Weighted cluster bounds for the extended Hubbard model of poly(butadiynylene o-phenylene)

An infinite chain of C10H4 units is modelled by one π orbital on each of the sites A, B, C, D, E, F, G, L, M, O (carbon). Each cell's bonds, with the far end's cell offset in brackets, are of seven types:
  α: A–B, C–D, with t = 3
  β: E–F, with t = 2.4
  γ: E–O, F–G, with t = 2.4
  δ: G–L, M–O, with t = 2.4
  ζ: L–M, with t = 2.4
  θ: B–C, with t = 2.2
  ι: D–E, F–A(1), with t = 2.2
Coordination numbers are 2 for A, B, C, D, G, L, M and O, and 3 for E and F.

  H = Σ_bonds [−t T_ij + V q_i q_j] + Σ_sites (U/2) q_i²,

with T_ij = Σ_σ (c†_iσ c_jσ + h.c.) and q_i = n_i − 1. Here V = 4 and U = 10. Energies are in eV. There is n = 1 electron per site, and e is the ground-state energy per site. How well do clusters of 2 to 7 sites bound e from below?

Bounds are rounded outwards (lower ones down, upper ones up), and levels are rounded down unless marked “about”. Unless stated otherwise, gaps and percentages come from the printed numbers.

Single bonds. Sharing each site's terms equally among its bonds writes H as a sum of two-site operators h.
  α, 2 per cell (1 = A, 2 = B): h = −3 T_12 + 4 q_1 q_2 + 2.5(q_1² + q_2²). Its lowest level, with two electrons, is 0.5 − 0.5√145 ≥ −5.5208.
  β, 1 per cell (1 = E, 2 = F): h = −2.4 T_12 + 4 q_1 q_2 + (5/3)(q_1² + q_2²). Its lowest level, with two electrons, is −5.1449.
  γ, 2 per cell (1 = E, 2 = O): h = −2.4 T_12 + 4 q_1 q_2 + (5/3) q_1² + 2.5 q_2². Its lowest level, with two electrons, is −4.7174.
  δ, 2 per cell (1 = G, 2 = L): h = −2.4 T_12 + 4 q_1 q_2 + 2.5(q_1² + q_2²). Its lowest level, with two electrons, is 0.5 − 0.1√2329 ≥ −4.3260.
  ζ, 1 per cell (1 = L, 2 = M): the same h as δ.
  θ, 1 per cell (1 = B, 2 = C): h = −2.2 T_12 + 4 q_1 q_2 + 2.5(q_1² + q_2²). Its lowest level, with two electrons, is 0.5 − 0.1√1961 ≥ −3.9284.
  ι, 2 per cell (1 = D, 2 = E): h = −2.2 T_12 + 4 q_1 q_2 + 2.5 q_1² + (5/3) q_2². Its lowest level, with two electrons, is −4.3175.
The minima add, so e ≥ [2 × (−5.5208) − 5.1449 + 2 × (−4.7174) + 2 × (−4.326) − 4.326 − 3.9284 + 2 × (−4.3175)]/10 ≥ −5.1163.

Upper bounds come from trial states. Uncorrelated sites, filled at random so as to minimize just the on-site terms, have energy 0. A Hartree–Fock state (local spins up to 0.26, hardly any net spin) gives e ≤ −1.7909. Matrix-product states of bond dimension 16, 40 and 100 give e ≤ −2.0637, −2.0924 and −2.0949. A gap is the distance from a lower bound to −2.0949, relative to the energy 2.0949 gained over the uncorrelated sites.

Anderson's clusters. Averaging a ground state over the lattice's symmetries keeps its energy and gives equivalent terms equal means. The equivalent sites are A ~ D, B ~ C, E ~ F, G ~ O and L ~ M. So if a cluster operator h has the same total coefficient, for each type of term, as one cell of H, then 10e = ⟨h⟩, which is at least the lowest level λ of h over all sectors of particle number and Sᶻ. Particle–hole symmetry makes a chemical potential unnecessary. A cluster's means refer to the lowest state of h, or to a mixture if there are several. Several clusters (I, II, …) may share h, and then their λ add. In equal sharing, each of them counts once for every symmetric copy that it has per cell. The table gives the lower bound on e when each total is shared equally, and when the shares are optimized. Sites are named by position, so B1 is site B of cell 1.
row | sites | shape | bonds | largest sector | equal weights | optimized | gap | seconds
(a) | A0 B0 C0; E0 M0 O0; D0 E0 F0; G0 L0 M0 | path; path; path; path | 1α 1θ; 1γ 1δ; 1β 1ι; 1δ 1ζ | 9 | −3.5525 | −3.0351 | 45% | 0.3
(b) | A0 B0 C0; G0 L0 M0; D0 E0 O0; E0 F0 G0 | path; path; path; path | 1α 1θ; 1δ 1ζ; 1γ 1ι; 1β 1γ | 9 | −3.5776 | −3.0903 | 48% | 0.3
(c) | D0 E0 F0 O0; B0 C0 D0 E0; E0 L0 M0 O0 | star; path; path | 1β 1γ 1ι; 1α 1θ 1ι; 1γ 1δ 1ζ | 36 | −2.8886 | −2.4826 | 19% | 0.5
(d) | C0 D0 E0 F0 O0; E0 G0 L0 M0 O0; A0 B0 C0 D0 E0 | tree; path; path | 1α 1β 1γ 1ι; 1γ 2δ 1ζ; 2α 1θ 1ι | 100 | −2.6604 | −2.2827 | 9.0% | 0.9
(e) | C0 D0 E0 F0 M0 O0; E0 F0 G0 L0 M0 O0; A0 B0 C0 D0 E0 O0 | tree; 6-ring; path | 1α 1β 1γ 1δ 1ι; 1β 2γ 2δ 1ζ; 2α 1γ 1θ 1ι | 400 | −2.6705 | −2.2665 | 8.2% | 4
(f) | C0 D0 E0 F0 M0 O0; E0 F0 G0 L0 M0 O0; F0 A1 B1 C1 D1 E1 | tree; 6-ring; path | 1α 1β 1γ 1δ 1ι; 1β 2γ 2δ 1ζ; 2α 1θ 2ι | 400 | −2.7256 | −2.2639 | 8.1% | 3
(g) | C0 D0 E0 F0 L0 M0 O0; A0 B0 C0 D0 E0 M0 O0 | tree; path | 1α 1β 1γ 1δ 1ζ 1ι; 2α 1γ 1δ 1θ 1ι | 1225 | −2.5097 | −2.2077 | 5.4% | 6
(h) | C0 D0 E0 F0 L0 M0 O0; A0 B0 C0 D0 E0 F0 O0 | tree; tree | 1α 1β 1γ 1δ 1ζ 1ι; 2α 1β 1γ 1θ 1ι | 1225 | −2.5947 | −2.2006 | 5.0% | 6
With equal weights (e) and (f) each lose to some smaller cluster. Optimized, (c) with 4 sites beats every equal-weight row.

Number the sites as listed, from 1. Row (a) has bonds α 12, θ 23 in I, γ 13, δ 23 in II, β 23, ι 12 in III and δ 12, ζ 23 in IV. In its certificate, h is the sum over rows of the coefficient times the average of the operators.
operators | equal share | mean at equal shares (uncertified) | optimized coefficient, rounded
T_ij on δ bonds, total −4.8:
  II: T_23 | 1/2 | 0.52 | −3.19
  IV: T_12 | 1/2 | 1.10 | −1.61
q_i² on A and D, total 10:
  I: q_1² | 1/2 | 0.45 | 4.49
  III: q_1² | 1/2 | 0.46 | 5.51
q_i² on B and C, total 10:
  I: q_2² | 1/2 | 0.46 | 9.61
  I: q_3² | 1/2 | 0.03 | 0.39
q_i² on E and F, total 10:
  II: q_1² | 1/3 | 0.48 | 2.68
  III: q_2² | 1/3 | 0.49 | 6.89
  III: q_3² | 1/3 | 0.07 | 0.43
q_i² on G and O, total 10:
  II: q_3² | 1/2 | 0.49 | 9.77
  IV: q_1² | 1/2 | 0.17 | 0.23
q_i² on L and M, total 10:
  II: q_2² | 1/3 | 0.06 | 0.93
  IV: q_2² | 1/3 | 0.39 | 6.99
  IV: q_3² | 1/3 | 0.27 | 2.08
q_i q_j on δ bonds, total 8:
  II: q_2 q_3 | 1/2 | −0.04 | 4.99
  IV: q_1 q_2 | 1/2 | −0.14 | 3.01
The terms that leave no choice add −6 T_12 − 2.2 T_23 + 8 q_1 q_2 + 4 q_2 q_3 on I; −4.8 T_13 + 8 q_1 q_3 on II; −2.4 T_23 − 4.4 T_12 + 4 q_2 q_3 + 8 q_1 q_2 on III; −2.4 T_23 + 4 q_2 q_3 on IV.
With 0, 1, 2, … electrons the lowest levels are about 26.49, 1.71, −9.895, −9.891, −9.895, 1.71, 26.49 on I; 26.37, 1.46, −9.048, −9.046, −9.048, 1.46, 26.37 on II; 24.83, 3.22, −7.781, −7.779, −7.781, 3.22, 24.83 on III; 16.31, 1.43, −3.633, −3.632, −3.633, 1.43, 16.31 on IV. The proved minima give e ≥ [−9.8948 − 9.0483 − 7.7807 − 3.6331]/10 ≥ −3.0357. A separate certificate, not shown, has less rounded coefficients, and its own minima over all particle numbers give −3.0351. Equal weights let ⟨T_12⟩ in IV exceed ⟨T_23⟩ in II by 0.58, and the optimum brings both to about 0.91.

Reweighting (a) gains 0.5174, or 35% of its gap at equal weights. By the unrounded bounds of separate runs, reweighting only q_i² gives 94% of that gain, only T_ij gives 4% and only q_i q_j gives 3%. Reweighting all but q_i² gives 4%, all but T_ij gives 96% and all but q_i q_j gives over 99%.

The gap 0.9402 of (a) splits among the terms of H by the difference of their uncertified means:
term | coefficient per site | mean in the bound | in the best trial state | part of the gap
T_ij on α bonds | −0.6 | 1.864 | 1.668 | 0.118
T_ij on β bonds | −0.24 | 0.743 | 1.119 | −0.090
T_ij on γ bonds | −0.48 | 1.710 | 1.168 | 0.260
T_ij on δ bonds | −0.48 | 0.911 | 1.221 | −0.149
T_ij on ζ bonds | −0.24 | 1.584 | 1.194 | 0.094
T_ij on ι bonds | −0.44 | 1.773 | 0.552 | 0.537
q_i² on A and D | 1 | 0.401 | 0.331 | −0.070
q_i² on B and C | 1 | 0.400 | 0.331 | −0.069
q_i² on E and F | 1 | 0.425 | 0.383 | −0.042
q_i² on G and O | 1 | 0.425 | 0.352 | −0.073
q_i² on L and M | 1 | 0.334 | 0.349 | 0.015
q_i q_j on α bonds | 0.8 | −0.371 | −0.270 | 0.081
q_i q_j on γ bonds | 0.8 | −0.344 | −0.189 | 0.124
q_i q_j on δ bonds | 0.8 | −0.156 | −0.192 | −0.029
q_i q_j on ζ bonds | 0.4 | −0.256 | −0.187 | 0.028
q_i q_j on ι bonds | 0.8 | −0.359 | −0.089 | 0.216
Three smaller terms, not listed, make up −0.011.

Result: −2.2006 ≤ e ≤ −2.0949 eV, a gap of 5.0%. The lower bound comes from row (h), by a separate certificate that is not shown. The best mean-field energy found, −1.7909, is too high by 0.3040 to 0.4097.